Anticommuting sets for seven Pauli strings on two qubits

Each site has a spin ½ with Pauli matrices X, Y, Z, and a string is a product of these. Enclose the lowest eigenvalue E₀ of
  (a) H = Z₁ + X₂ + 2Z₁X₂ − 2X₁Z₂ + 3Z₁Z₂ − 2X₁Y₂ + Z₁Y₂
  (b) H = −2Z₁ + 3X₂ + 2Z₁X₂ − 3X₁Z₂ + 4Z₁Z₂ − X₁Y₂ + 2Z₁Y₂
  (c) H = Z₁ − X₂ − 2Z₁X₂ − 2X₁Z₂ + Z₁Z₂ − 2X₁Y₂ + 2Z₁Y₂

Bounds are rounded outwards (lower ones down, upper ones up). Percentages come from the rounded numbers as printed.

(a) Giving each term its own lowest eigenvalue, E₀ ≥ −12. These terms anticommute:
  Z₁ with X₁Z₂, X₁Y₂
  X₂ with X₁Z₂, Z₁Z₂, X₁Y₂, Z₁Y₂
  Z₁X₂ with Z₁Z₂, Z₁Y₂
  X₁Z₂ with Z₁Z₂, X₁Y₂
  Z₁Z₂ with Z₁Y₂
  X₁Y₂ with Z₁Y₂
A sum Σ aP of mutually anticommuting strings squares to Σ a², so it is at least −√(Σ a²). Splitting the terms into such groups,
  X₂ − 2X₁Z₂ − 2X₁Y₂ ≥ −√(1 + 4 + 4) = −3
  2Z₁X₂ + 3Z₁Z₂ + Z₁Y₂ ≥ −√(4 + 9 + 1) = −√14
  Z₁ ≥ −1
and E₀ ≥ −4 − √14 ≥ −7.7417.

Putting a = ⟨P⟩ gives Σ⟨P⟩² ≤ 1 on any such set. These inequalities can be added with weights, even where the sets overlap. The weighted sets
  1 × {X₂, X₁Z₂, Z₁Z₂}
  2 × {Z₁, X₁Z₂, X₁Y₂}
  1 × {X₂, X₁Z₂, X₁Y₂}
  3 × {Z₁X₂, Z₁Z₂, Z₁Y₂}
add up to 2⟨Z₁⟩² + 2⟨X₂⟩² + 3⟨Z₁X₂⟩² + 4⟨X₁Z₂⟩² + 4⟨Z₁Z₂⟩² + 3⟨X₁Y₂⟩² + 3⟨Z₁Y₂⟩² ≤ 7. By Cauchy–Schwarz, with each squared coupling divided by its coefficient in that sum,
  ⟨H⟩² ≤ 7·(1/2 + 1/2 + 4/3 + 4/4 + 9/4 + 4/3 + 1/3) = 203/4,
so E₀ ≥ −√203/2 ≥ −7.1240.

For an upper bound, take the state (unnormalized, with Z = 1 on ↑):
  (2 − 2i)|↑↑⟩ + (−3 + 4i)|↑↓⟩ + 7|↓↑⟩ + 2|↓↓⟩ on sites 1 and 2, with ⟨Z₁⟩ = −10/43, ⟨X₂⟩ = 0, ⟨X₁Y₂⟩ = 32/43, ⟨X₁Z₂⟩ = 20/43, ⟨Z₁X₂⟩ = −28/43, ⟨Z₁Y₂⟩ = 2/43, ⟨Z₁Z₂⟩ = −31/43
This gives ⟨H⟩ = −10/43 + 2·(−28/43) − 2·(20/43) + 3·(−31/43) − 2·(32/43) + 2/43 = −261/43 ≤ −6.0697.

Hence −7.1240 ≤ E₀ ≤ −6.0697, a gap of 17% of the trial energy's depth below the spectrum's mean (at 0). Numerically (uncertified) E₀ ≈ −6.0878, so the lower bound has 98% of the slack. In the numerical ground state the sets have Σ⟨P⟩² ≈ 0.70, 0.84, 0.79, 0.95. Equality in the bound would need, among other things, ⟨X₂⟩ ≈ −0.49, ⟨Z₁Y₂⟩ ≈ −0.33 and ⟨Z₁⟩ ≈ −0.49, where that state has 0.02, 0.01 and −0.22.

(b) Term by term, E₀ ≥ −17. Grouping the terms,
  −2Z₁ − X₁Y₂ ≥ −√(4 + 1) = −√5
  3X₂ − 3X₁Z₂ + 4Z₁Z₂ ≥ −√(9 + 9 + 16) = −√34
  2Z₁X₂ + 2Z₁Y₂ ≥ −√(4 + 4) = −2√2
and E₀ ≥ −2√2 − √5 − √34 ≥ −10.8955.

The weighted sets
  7 × {X₂, X₁Z₂, Z₁Z₂}
  5 × {Z₁, X₁Z₂, X₁Y₂}
  2 × {X₂, Z₁Z₂, Z₁Y₂}
  6 × {Z₁X₂, Z₁Z₂, Z₁Y₂}
add up to 5⟨Z₁⟩² + 9⟨X₂⟩² + 6⟨Z₁X₂⟩² + 12⟨X₁Z₂⟩² + 15⟨Z₁Z₂⟩² + 5⟨X₁Y₂⟩² + 8⟨Z₁Y₂⟩² ≤ 20. By Cauchy–Schwarz,
  ⟨H⟩² ≤ 20·(4/5 + 9/9 + 4/6 + 9/12 + 16/15 + 1/5 + 4/8) = 299/3,
so E₀ ≥ −9.9834.

For an upper bound, take the state:
  (3 − i)|↑↑⟩ − 6|↑↓⟩ + |↓↑⟩ + |↓↓⟩ on sites 1 and 2, with ⟨Z₁⟩ = 11/12, ⟨X₂⟩ = −17/24, ⟨X₁Y₂⟩ = 1/24, ⟨X₁Z₂⟩ = 3/8, ⟨Z₁X₂⟩ = −19/24, ⟨Z₁Y₂⟩ = −1/4, ⟨Z₁Z₂⟩ = −13/24
This gives ⟨H⟩ = −2·(11/12) + 3·(−17/24) + 2·(−19/24) − 3·(3/8) + 4·(−13/24) − 1/24 + 2·(−1/4) = −75/8 = −9.375.

Hence −9.9834 ≤ E₀ ≤ −9.375, a gap of 6.5% of the trial energy's depth below the spectrum's mean (at 0). Numerically E₀ ≈ −9.4270, so the lower bound has 91% of the slack. In the ground state the sets have Σ⟨P⟩² ≈ 0.91, 0.98, 0.82, 0.98. Equality in the bound would need, among other things, ⟨Z₁Y₂⟩ ≈ −0.50, ⟨X₁Y₂⟩ ≈ 0.40 and ⟨X₁Z₂⟩ ≈ 0.50, where that state has −0.30, 0.09 and 0.43.

(c) Term by term, E₀ ≥ −11. Grouping the terms,
  −X₂ − 2X₁Z₂ − 2X₁Y₂ ≥ −√(1 + 4 + 4) = −3
  −2Z₁X₂ + Z₁Z₂ + 2Z₁Y₂ ≥ −√(4 + 1 + 4) = −3
  Z₁ ≥ −1
and E₀ ≥ −7.

The weighted sets
  4 × {Z₁, X₁Z₂, X₁Y₂}
  3 × {X₂, X₁Z₂, X₁Y₂}
  1 × {X₂, X₁Y₂, Z₁Y₂}
  6 × {Z₁X₂, Z₁Z₂, Z₁Y₂}
add up to 4⟨Z₁⟩² + 4⟨X₂⟩² + 6⟨Z₁X₂⟩² + 7⟨X₁Z₂⟩² + 6⟨Z₁Z₂⟩² + 8⟨X₁Y₂⟩² + 7⟨Z₁Y₂⟩² ≤ 14. By Cauchy–Schwarz,
  ⟨H⟩² ≤ 14·(1/4 + 1/4 + 4/6 + 4/7 + 1/6 + 4/8 + 4/7) = 125/3,
so E₀ ≥ −5√15/3 ≥ −6.4550.

For an upper bound, take the state:
  (4 + 3i)|↑↑⟩ + (5 + i)|↑↓⟩ + 6|↓↑⟩ + (−4 + 3i)|↓↓⟩ on sites 1 and 2, with ⟨Z₁⟩ = −5/56, ⟨X₂⟩ = −1/56, ⟨X₁Y₂⟩ = 15/28, ⟨X₁Z₂⟩ = 41/56, ⟨Z₁X₂⟩ = 47/56, ⟨Z₁Y₂⟩ = −29/56, ⟨Z₁Z₂⟩ = −3/28
This gives ⟨H⟩ = −5/56 + 1/56 − 2·(47/56) − 2·(41/56) − 3/28 − 2·(15/28) + 2·(−29/56) = −38/7 ≤ −5.4285.

Hence −6.4550 ≤ E₀ ≤ −5.4285, a gap of 19% of the trial energy's depth below the spectrum's mean (at 0). Numerically E₀ ≈ −5.4430, so the lower bound has 99% of the slack. In the ground state the sets have Σ⟨P⟩² ≈ 0.85, 0.83, 0.58, 0.96. Equality in the bound would need, among other things, ⟨X₂⟩ ≈ 0.54, ⟨Z₁⟩ ≈ −0.54 and ⟨Z₁Z₂⟩ ≈ −0.36, where that state has −0.02, −0.14 and −0.07.